Lowest level of an undecomino with free and hard walls

· · · · A
· · B C D
E F G H ·
I J K · ·

In the union of these 11 unit squares, a particle has the energy ∫|∇ψ|² + ∮αψ², so that ∂ψ/∂n + αψ = 0 on the boundary. Here α = ∞ (hard, ψ = 0) along the bottom of IJK, the left of B and the left of A; and α = 0 (free, or Neumann) on every other wall. Bound the lowest eigenvalue λ, in the continuum. Which shared edges matter most to the lower bound?

Bounds are rounded outwards (lower ones down, upper ones up). Gaps and losses come from the printed bounds.

Along a straight run of squares, the energy per unit probability is at least the lowest level of an interval with the same length and end coefficients.

direction | runs | length | α at the ends | level ≥
along x | A | 1 | 0, ∞ | 2.467
along x | BCD | 3 | 0, ∞ | 0.274
along x | EFGH | 4 | 0, 0 | 0
along x | IJK | 3 | 0, 0 | 0
along y | AD, CH | 2 | 0, 0 | 0
along y | BGK | 3 | 0, ∞ | 0.274
along y | EI, FJ | 2 | 0, ∞ | 0.616

No square's two runs are cheaper than H's, so slicing gives only λ ≥ 0.

From above, try a piecewise bilinear ψ with these corner values:

 ·  ·  ·  ·  0  2
 ·  ·  0  6  0  4
17 14  0  7  8  5
12 10  7  7 11  ·
 0  0  0  0  ·  ·

Summed over A to K, ∫|∇ψ|² = (64 + 256 + 208 + 172 + 160 + 568 + 196 + 60 + 736 + 456 + 294)/6 = 1585/3 and ∫ψ² = (112 + 508 + 1084 + 724 + 6400 + 2416 + 1078 + 2478 + 1456 + 876 + 588)/36 = 4430/9. So λ ≤ 951/886 ≤ 1.074.

Hersch's method gives each shared edge its own number p, and adds p∫ψ² over that edge to the energy on one side and −p∫ψ² on the other, which changes nothing in total. Each square then separates into intervals with these Robin coefficients at their ends (α at walls), and λ is at least the lowest square's level. The table gives each interval's two coefficients and its ground state, with rounded constants and coordinates measured within the square, and adds up the exact levels, each rounded down.

square | x ends: ground state | y ends: ground state | level ≥
A | (∞, 0): sin(πx/2) | (−1.2, 0): cosh(1.37(1−y)) | 2.467 − 1.869 = 0.598
B | (∞, −0.5): sin(1.17x) | (−0.6, 0): cosh(0.861(1−y)) | 1.358 − 0.742 = 0.616
C | (0.5, 0.2): cos(0.802x − 0.56) | (−0.1, 0): cosh(0.322(1−y)) | 0.643 − 0.104 = 0.539
D | (−0.2, 0): cosh(0.463(1−x)) | (0, 1.2): cos(0.918y) | −0.215 + 0.842 = 0.627
E | (0, 0): 1 | (0.7, 0): cos(0.751(1−y)) | 0.563
F | (0, 0): 1 | (0.7, 0): cos(0.751(1−y)) | 0.563
G | (0, −0.6): cosh(0.861x) | (0.9, 0.6): cos(1.15y − 0.67) | −0.742 + 1.315 = 0.573
H | (0.6, 0): cos(0.705(1−x)) | (0, 0.1): cos(0.311y) | 0.497 + 0.096 = 0.593
I | (0, −0.1): cosh(0.322x) | (∞, −0.7): sin(0.921y) | −0.104 + 0.847 = 0.743
J | (0.1, −0.3): cosh(0.496x + 0.20) | (∞, −0.7): sin(0.921y) | −0.247 + 0.847 = 0.600
K | (0.3, 0): cos(0.522(1−x)) | (∞, −0.9): sin(0.542y) | 0.272 + 0.294 = 0.566

Hence λ ≥ 0.539, set by C. Subdividing tightens this. Each row below uses the optimal p on its grid for the lower bound, and Rayleigh–Ritz with piecewise biquadratic functions for the upper one. Graded parts grow as 1:3:5:… from both ends.

parts per side | numbers p | functions | lower | upper | gap/upper | time
1 | 13 | 50 | 0.586 | 0.850 | 31% | 7 ms
2 equal | 70 | 190 | 0.632 | 0.811 | 22% | 20 ms
4 graded | 316 | 734 | 0.691 | 0.773 | 11% | 30 ms
8 graded | 1336 | 2878 | 0.723 | 0.759 | 4.7% | 90 ms
16 graded | 5488 | 11390 | 0.737 | 0.753 | 2.1% | 0.4 s

The undivided squares give 0.5865 with optimal p. Here one edge at a time is held at p = 0, a plain Neumann cut, and the others are re-optimized.

edge | size of its best p | λ ≥ | loss
A–D | 1.21 | 0.3312 | 0.2553
G–H | 0.58 | 0.4602 | 0.1263
E–I | 0.79 | 0.4811 | 0.1054
B–C | 0.52 | 0.4988 | 0.0877
G–K | 0.87 | 0.5003 | 0.0862
C–D | 0.24 | 0.5156 | 0.0709
B–G | 0.59 | 0.5391 | 0.0474
F–J | 0.72 | 0.5481 | 0.0384
C–H | 0.11 | 0.5775 | 0.0090
J–K | 0.23 | 0.5852 | 0.0013
E–F | 0.03 | 0.5861 | 0.0004
F–G | 0.02 | 0.5864 | 0.0001
I–J | 0.03 | 0.5865 | <0.0001